The transverse-field Ising model on a 12-site fragment of the body-centred cubic lattice, at Γ = 2

With Pauli matrices on 12 sites, H = C − Γ Σ Xᵢ and C = Σ J ZᵢZⱼ over 14 bonds:
J = 1 on 1–4, 2–5, 2–6, 3–7, 3–8, 4–5, 4–8, 5–9, 5–10, 6–10, 7–11, 8–9, 8–11, 9–12
Bound the lowest energy E₀.

Bounds are rounded outwards (lower ones down, upper ones up), and the values g(b) are rounded down before they are summed. Errors come from the printed bounds.

C is least, −14, in 2 configurations, such as {2,3,4,9,10,11} down. So −14 − 12×2 = −38 ≤ E₀ ≤ −24, the energy with every X = 1. Give each site half of its bonds' energy, of size at most ½Σ|J|. Xᵢ anticommutes with that, so E₀ ≥ −2×√(2² + 0.5²) − 6×√(2² + 1²) − 2×√(2² + 1.5²) − 2×√(2² + 2²) ≥ −28.197.

No off-diagonal element is positive, so E₀ ≥ min Hψ/ψ over configurations, for any ψ > 0 (Barta). Take ψ = r^(C/2) with r = 0.793. If flipping site i raises C by 2bᵢ, then Hψ/ψ = Σ g(bᵢ) with g(b) = −b/2 − 2×0.793ᵇ, which is at least −2.791 at b = 4, −2.498 at 3, −2.258 at 2, −2.086 at 1, −2 at 0, −2.023 at −1, −2.181 at −2, −2.511 at −3, −3.058 at −4. The worst configuration at each value of C:
C | configurations | down spins of the worst | Hψ/ψ
−14 | 2 | {2,3,4,9,10,11} | 2g(4) + 2g(3) + 6g(2) + 2g(1) ≥ −28.298
−12 | 4 | {1,5,6,7,8} | 2g(4) + g(3) + 6g(2) + 2g(1) + g(−1) ≥ −27.823
−10 | 38 | {2,3,4,6,9,10,11} | 2g(4) + 2g(3) + 3g(2) + 2g(1) + 2g(0) + g(−2) ≥ −27.705
−8 | 72 | {1,5,6,8} | 2g(4) + g(3) + 3g(2) + 2g(1) + 2g(0) + g(−1) + g(−2) ≥ −27.23
−6 | 258 | {2,4,9,10} | g(4) + 2g(3) + 3g(2) + 2g(1) + g(0) + 3g(−2) ≥ −27.276
−4 | 444 | {1,5,6,7} | g(4) + 4g(2) + 2g(1) + 2g(0) + 2g(−1) + g(−4) ≥ −27.099
−2 | 726 | {2…6,9,10,11} | g(4) + 3g(2) + 4g(1) + 3g(−2) + g(−4) ≥ −27.51
0 | 1008 | {1,5,6} | g(4) + 3g(2) + 2g(1) + 2g(−1) + 3g(−2) + g(−4) ≥ −27.384
2 | 726 | {5,6} | g(4) + 3g(2) + 4g(−1) + 3g(−2) + g(−4) ≥ −27.258
4 | 444 | {1,6,7} | 2g(2) + g(1) + 4g(0) + 2g(−1) + g(−3) + 2g(−4) ≥ −27.275
6 | 258 | {6,7} | 2g(2) + 4g(0) + 2g(−1) + 2g(−3) + 2g(−4) ≥ −27.7
8 | 72 | {1,6} | g(2) + g(1) + 2g(0) + 2g(−1) + 3g(−2) + g(−3) + 2g(−4) ≥ −27.56
10 | 38 | {6} | g(2) + 2g(0) + 2g(−1) + 3g(−2) + 2g(−3) + 2g(−4) ≥ −27.985
12 | 4 | {1} | g(1) + 2g(−1) + 6g(−2) + g(−3) + 2g(−4) ≥ −27.845
14 | 2 | {} | 2g(−1) + 6g(−2) + 2g(−3) + 2g(−4) ≥ −28.27
So Barta's bound is E₀ ≥ −28.298.

The eigenvector certifies −25.96123 ≤ E₀ ≤ −25.96122. It has mean X ≈ 0.90, and weight ≈ 0.026 on the 2 minima of C. Optimized Barta and Rayleigh bounds, with sizes counted after symmetry, and errors from that upper end relative to the 1.96122 that it gains below −24:
  log ψ ∝ C (1 parameter): −28.288 (119%) and −25.869 (4.7%)
  a weight per bond (4 parameters): −28.042 (106%) and −25.871 (4.6%)
  + ZᵢZⱼ at distance 2 (10 parameters): −26.552 (30%) and −25.949 (0.62%)
  + all ZᵢZⱼ (20 parameters): −26.265 (15%) and −25.9586 (0.13%)
  + any function of each bᵢ (23 parameters): −26.110 (7.6%) and −25.9600 (0.062%)
Minimizing ⟨H⟩ subject only to ⟨O†O⟩ ≥ 0 needs no enumeration. It gives −26.136 (8.9%; 65 moments) with O spanned by 1 and single Paulis, −26.136 (8.9%; 104 moments) with bond ZZ too and −25.973 (0.60%; 444 moments, 0.2 s) with all bond strings.

The two simple lower bounds at other fields, each retuned:
Γ | anticommutation ≥ | r | Barta ≥ | E₀ ≤
0.25 | −14.38 | 0.446 | −14.59 | −14.19
1 | −18.80 | 0.6693 | −19.03 | −17.03
3 | −38.98 | 0.8515 | −39.02 | −37.22
10 | −120.95 | 0.9514 | −120.95 | −120.35